Ising chain, with J₁, J₂, J₃, K, L and h

An infinite chain has spins σ = ±1. The energy is the sum over i of w = J₁σᵢ₋₁σᵢ + J₂σᵢ₋₂σᵢ + J₃σᵢ₋₃σᵢ + Kσᵢ₋₃σᵢ₋₁σᵢ + Lσᵢ₋₄σᵢ₋₃σᵢ₋₁σᵢ − hσᵢ. Bound the least energy per site, E₀, over all sequences, for (J₁, J₂, J₃, K, L, h) = (1, 1, −8, 8, 6, 7) and (2, 2, −2, 2, 1, 4).

A sequence is a walk v → v′ on 16 states, the last four symbols, and w(x) is the cost of appending x. For any function u, u(v′) − u(v) telescopes, so E₀ ≥ min [w + u(v′) − u(v)] over all steps. Any cycle's mean cost is an upper bound, and the best u reaches the minimum mean cycle.

For (1, 1, −8, 8, 6, 7), no step is cheaper than appending + to ++−−, so E₀ ≥ −1 − 1 − 8 − 8 − 6 − 7 = −31. Let fₖ(v) = min [w + fₖ₋₁(v′)], with f₀ = 0, be the least cost of k steps from v.

v | w(+) | w(−) | f₁ | f₂ | f₃ | f₄ | f₅ | f₆ | f₇ | f₈ | f₉
++++ | 1 | −1 | −1 | −30 | −31 | −44 | −63 | −76 | −83 | −94 | −97
+++− | −29 | 29 | −29 | −30 | −43 | −62 | −75 | −82 | −93 | −96 | −115
++−+ | −1 | 1 | −1 | −14 | −33 | −46 | −53 | −64 | −67 | −86 | −99
++−− | −31 | 31 | −31 | −44 | −45 | −62 | −63 | −84 | −95 | −108 | −117
+−++ | −11 | 11 | −11 | −22 | −29 | −52 | −53 | −66 | −85 | −98 | −105
+−+− | 15 | −15 | −15 | −34 | −47 | −48 | −65 | −66 | −87 | −98 | −111
+−−+ | −13 | 13 | −13 | −14 | −31 | −32 | −53 | −64 | −77 | −86 | −99
+−−− | 13 | −13 | −13 | −14 | −15 | −16 | −33 | −46 | −53 | −64 | −77
−+++ | −11 | 11 | −11 | −18 | −41 | −42 | −55 | −74 | −87 | −94 | −105
−++− | −17 | 17 | −17 | −18 | −31 | −50 | −63 | −70 | −81 | −84 | −103
−+−+ | −13 | 13 | −13 | −24 | −35 | −42 | −65 | −66 | −79 | −98 | −111
−+−− | −19 | 19 | −19 | −32 | −33 | −50 | −51 | −72 | −83 | −96 | −105
−−++ | 1 | −1 | −1 | −18 | −19 | −40 | −51 | −64 | −73 | −86 | −93
−−+− | 3 | −3 | −3 | −22 | −35 | −36 | −53 | −62 | −75 | −86 | −99
−−−+ | −1 | 1 | −1 | −2 | −21 | −34 | −41 | −52 | −65 | −74 | −87
−−−− | 1 | −1 | −1 | −2 | −3 | −20 | −33 | −40 | −51 | −64 | −73

Cutting the walk into free pieces of k steps gives E₀ ≥ min fₖ/k = −31, −22, −47/3, −31/2, −15, −14, −95/7, −27/2, −13. Karp's algorithm finds the cycle (++++−+−−), which gives E₀ ≤ −43/4, leaving gaps of 82%, 45%, 20%, 19%, 17%, 13%, 11%, 11%, 9.1%. Gaps are relative to the full range of the energy per site, from the minimum to the maximum mean cycle, 99/4. Take u = min [fₖ + (43/4)k] over k = 0 to 9. Then no excess Δ = w + u(v′) − u(v) + 43/4 is negative:

v | u | Δ(+) | Δ(−)
++++ | −23/2 | 47/4 | 0
+++− | −85/4 | 0 | 77/2
++−+ | −3 | 3/4 | 0
++−− | −45/2 | 0 | 62
+−++ | −12 | 0 | 49/2
+−+− | −59/4 | 105/4 | 0
+−−+ | −9/4 | 0 | 93/4
+−−− | −9/4 | 26 | 0
−+++ | −47/4 | 0 | 49/4
−++− | −37/4 | 0 | 29/2
−+−+ | −57/4 | 0 | 93/4
−+−− | −21/2 | 0 | 38
−−++ | 0 | 0 | 1/2
−−+− | −11/4 | 9/4 | 0
−−−+ | 0 | 39/4 | 9
−−−− | 0 | 47/4 | 39/4

Δ vanishes along −+−− → +−−+ → −−++ → −+++ → ++++ → +++− → ++−+ → +−+− → −+−−, which repeats (++++−+−−), so E₀ = (−3K − 2L − h)/4 = −43/4. No other cycle ties. A cheapest fault, …(++++−+−−) ++−+−− (++++−+−−)…, pays 1/2 on −−++ → −++−. Now vary h ≥ 0 alone. As E₀ is concave, certificates at the crossings and limits (not shown) prove the whole table.

a ground state | E₀ | range
(++−+−−) | −32/3 | 0 ≤ h ≤ 20/3
(++++−+−−) | (−36 − h)/4 | 20/3 ≤ h ≤ 52/7
(++++−) | (−32 − 3h)/5 | 52/7 ≤ h ≤ 36
(+) | 8 − h | h ≥ 36

For (2, 2, −2, 2, 1, 4), no step is cheaper than appending + to ++−−, so E₀ ≥ −2 − 2 − 2 − 2 − 1 − 4 = −13.

v | w(+) | w(−) | f₁ | f₂ | f₃ | f₄ | f₅
++++ | 1 | −1 | −1 | −10 | −13 | −14 | −19
+++− | −9 | 9 | −9 | −12 | −13 | −18 | −23
++−+ | −3 | 3 | −3 | −4 | −9 | −14 | −15
++−− | −13 | 13 | −13 | −18 | −19 | −26 | −29
+−++ | −1 | 1 | −1 | −6 | −9 | −12 | −15
+−+− | 1 | −1 | −1 | −12 | −17 | −18 | −25
+−−+ | −5 | 5 | −5 | −6 | −13 | −16 | −17
+−−− | −3 | 3 | −3 | −6 | −7 | −14 | −17
−+++ | −1 | 1 | −1 | −8 | −11 | −14 | −17
−++− | −7 | 7 | −7 | −10 | −11 | −16 | −21
−+−+ | −5 | 5 | −5 | −6 | −11 | −14 | −17
−+−− | −11 | 11 | −11 | −16 | −17 | −24 | −27
−−++ | 1 | −1 | −1 | −8 | −11 | −12 | −17
−−+− | −1 | 1 | −1 | −10 | −15 | −16 | −23
−−−+ | −3 | 3 | −3 | −4 | −11 | −14 | −15
−−−− | −5 | 5 | −5 | −8 | −9 | −16 | −19

So E₀ ≥ min fₖ/k = −13, −9, −19/3, −13/2, −29/5. Karp's algorithm finds the cycle (++−+−−), which gives E₀ ≤ −11/3, leaving gaps of 108%, 62%, 31%, 33%, 25%. Gaps are relative to the full range, 26/3. Take u = min [fₖ + (11/3)k] over k = 0 to 5. Then no excess Δ = w + u(v′) − u(v) + 11/3 is negative:

v | u | Δ(+) | Δ(−)
++++ | −8/3 | 14/3 | 0
+++− | −16/3 | 0 | 20/3
++−+ | 0 | 2/3 | 0
++−− | −34/3 | 0 | 28
+−++ | 0 | 2 | 4/3
+−+− | −20/3 | 10 | 0
+−−+ | −2 | 0 | 6
+−−− | 0 | 2/3 | 16/3
−+++ | −2/3 | 2/3 | 0
−++− | −10/3 | 0 | 8/3
−+−+ | −4/3 | 0 | 10/3
−+−− | −28/3 | 0 | 24
−−++ | −2/3 | 14/3 | 0
−−+− | −14/3 | 6 | 0
−−−+ | 0 | 0 | 2
−−−− | −4/3 | 0 | 26/3

Δ vanishes along −+−− → +−−+ → −−++ → −++− → ++−+ → +−+− → −+−−, which repeats (++−+−−), so E₀ = (J₃ − J₁ − J₂ − 2K − L)/3 = −11/3. No other cycle ties. A cheapest fault, …(++−+−−) ++−++−+−− (++−+−−)…, pays 2/3 on ++−+ → +−++ and 4/3 on +−++ → −++−, or 2 in all. Now vary J₃ alone.

a ground state | E₀ | range
(++−) | J₃ − 1 | J₃ ≤ −3
(++−+−−) | (J₃ − 9)/3 | −3 ≤ J₃ ≤ −3/5
(+++−+−−) | (−23 − J₃)/7 | −3/5 ≤ J₃ ≤ 3/2
(+++−−) | (−13 − 3J₃)/5 | 3/2 ≤ J₃ ≤ 9
(+−) | 1 − J₃ | J₃ ≥ 9